5 + 5 unequal charges on the sphere S² with the Coulomb repulsion 1/r

10 classical particles lie on the unit sphere in ℝ³: 5 of kind A with charge q = 1 and 5 of kind B with charge q = 6. A pair at chord distance r has the energy qq′ times 1/r. Enclose the lowest total energy E₀.

Bounds are rounded outwards (lower ones down, upper ones up). Unless stated otherwise, gaps come from the printed bounds.

With t = x·y = 1 − r²/2, two unit charges have f(t) = 1/(2 − 2t)^(1/2). The zonal polynomials of S² are P₁ = t, P₂ = (3t² − 1)/2, P₃ = (5t³ − 3t)/2, P₄ = (35t⁴ − 30t² + 3)/8, … By the addition theorem, Σ_ij z_i z_j P_k(t_ij) ≥ 0 for any weights z.

First take z = q. Then any h = Σ c_k P_k ≤ f with c₁, c₂, … ≥ 0 gives E₀ ≥ [1225c₀ − 185h(1)]/2, as Σq = 35 and Σq² = 185. That is the Delsarte–Yudin problem for M = 245/37 ≈ 6.622 equal particles. If their low multipoles vanished, a particle's partners would have Σ t^j = M⟨t^j⟩ − 1, with the uniform average ⟨t^j⟩, that is −1, 1.2072, −1, 0.3243, … The best h of degree m touches f at the nodes t of their Gauss or Radau rule, with weights w, and proves 92.5 Σ w f. The table uses the unrounded t and w.
m | t (w) | f(t) | lower bound
1 | −0.178 (5.62) | 0.6515 | 338.7
2 | −1 (1.2), 0.045 (4.42) | 0.5000, 0.7235 | 351.45
3 | −0.855 (1.6), 0.092 (4.02) | 0.5191, 0.7422 | 352.87

A single h touches f at the same t for all pairs, whatever their charges. Instead give pairs of the kinds a and b their own h_ab = c_ab + Σ G_k[a, b] P_k ≤ f. If the matrices G_k are positive semidefinite, each multipole term T_k = ½ Σ_ij q_i q_j G_k[a_i, a_j] P_k(t_ij) is nonnegative, and E is a constant plus Σ_pairs qq′(f − h_ab) + Σ T_k. A certificate of degree 4, checked in interval arithmetic, is
h_AA = 0.84999 + 0.6358 P₁ + 0.4524 P₂ + 0.3028 P₃ + 0.1362 P₄
h_AB = 0.81662 + 0.492 P₁ + 0.2434 P₂ + 0.0832 P₃ + 0.0077 P₄
h_BB = 0.77219 + 0.3808 P₁ + 0.131 P₂ + 0.0229 P₃ + 0.0005 P₄
The G_k pass an exact positivity test, with determinants 4.9×10⁻⁵, 2.1×10⁻⁵, 1.2×10⁻⁵, 8.8×10⁻⁶. The constant is qq′c_ab for each pair, less ½q² Σ_k G_k[a, a] for each particle:
E₀ ≥ 10 × 0.84999 + 150 × 0.81662 + 360 × 0.77219 − 2.5 × 1.5272 − 90 × 0.5352 = 356.9953.

Semidefinite programs give the best certificates. The middle columns are the dual optimum's nearest shell with at least 0.05 partners, as t (partners), and are uncertified.
degree | A around A | A around B | B around B | lower bound | seconds
1 | 0.094 (4) | −0.058 (5) | −0.235 (4) | 339.6 | 0.08
2 | 0.453 (4) | 0.235 (3.58) | −0.064 (3.33) | 353.33 | 0.1
4 | 0.736 (1.93) | 0.373 (2.96) | −0.063 (3.29) | 357.02 | 0.2
5 | 0.755 (0.79) | 0.402 (3.17) | −0.062 (3.1) | 357.355 | 0.2
9 | 0.741 (0.68) | 0.422 (3.04) | −0.05 (2.92) | 357.592 | 0.5
16 | 0.741 (0.68) | 0.422 (3.04) | −0.051 (2.92) | 357.592 | 0.8

The best of 800 numerical descents (point group Cs) has its nearest pairs in these ranges (up to four in a row).
pairs | t (partners) | energy of all such pairs
A around A | 0.82 (0.8), 0.75 (0.4), 0.45 (0.4), −0.44 (0.8) | 9.115
A around B | 0.49 to 0.47 (0.6), 0.4 to 0.39 (1.6), 0.23 to 0.2 (0.6), −0.04 (0.4) | 113.843
B around B | 0.03 to −0.04 (2.8), −0.65 (0.4), −0.75 (0.4), −1 (0.4) | 235.084
So 357.592 ≤ E₀ ≤ 358.042. Relative to the correlation energy (the 162.0 saved over random positions), the gap is 3.2% with a single h of degree 3, and with matrices 11% at degree 1, 2.9% at 2, 0.63% at 4, 0.42% at 5, 0.28% at 9 and 0.28% at 16.

From unrounded values, the last gap comes from f − h on AB pairs (29%), T₅ (17%), f − h on AA pairs (15%), f − h on BB pairs (9%) and other terms, each no larger (30% in all). In the degree-16 certificate, the top eigenvectors of G₁, G₂, …, times the charges, weight a B 4.46, 3.08, 1.53, 0.12, −0.98, −1.63, −0.77 times as much as an A, against the charge ratio 6.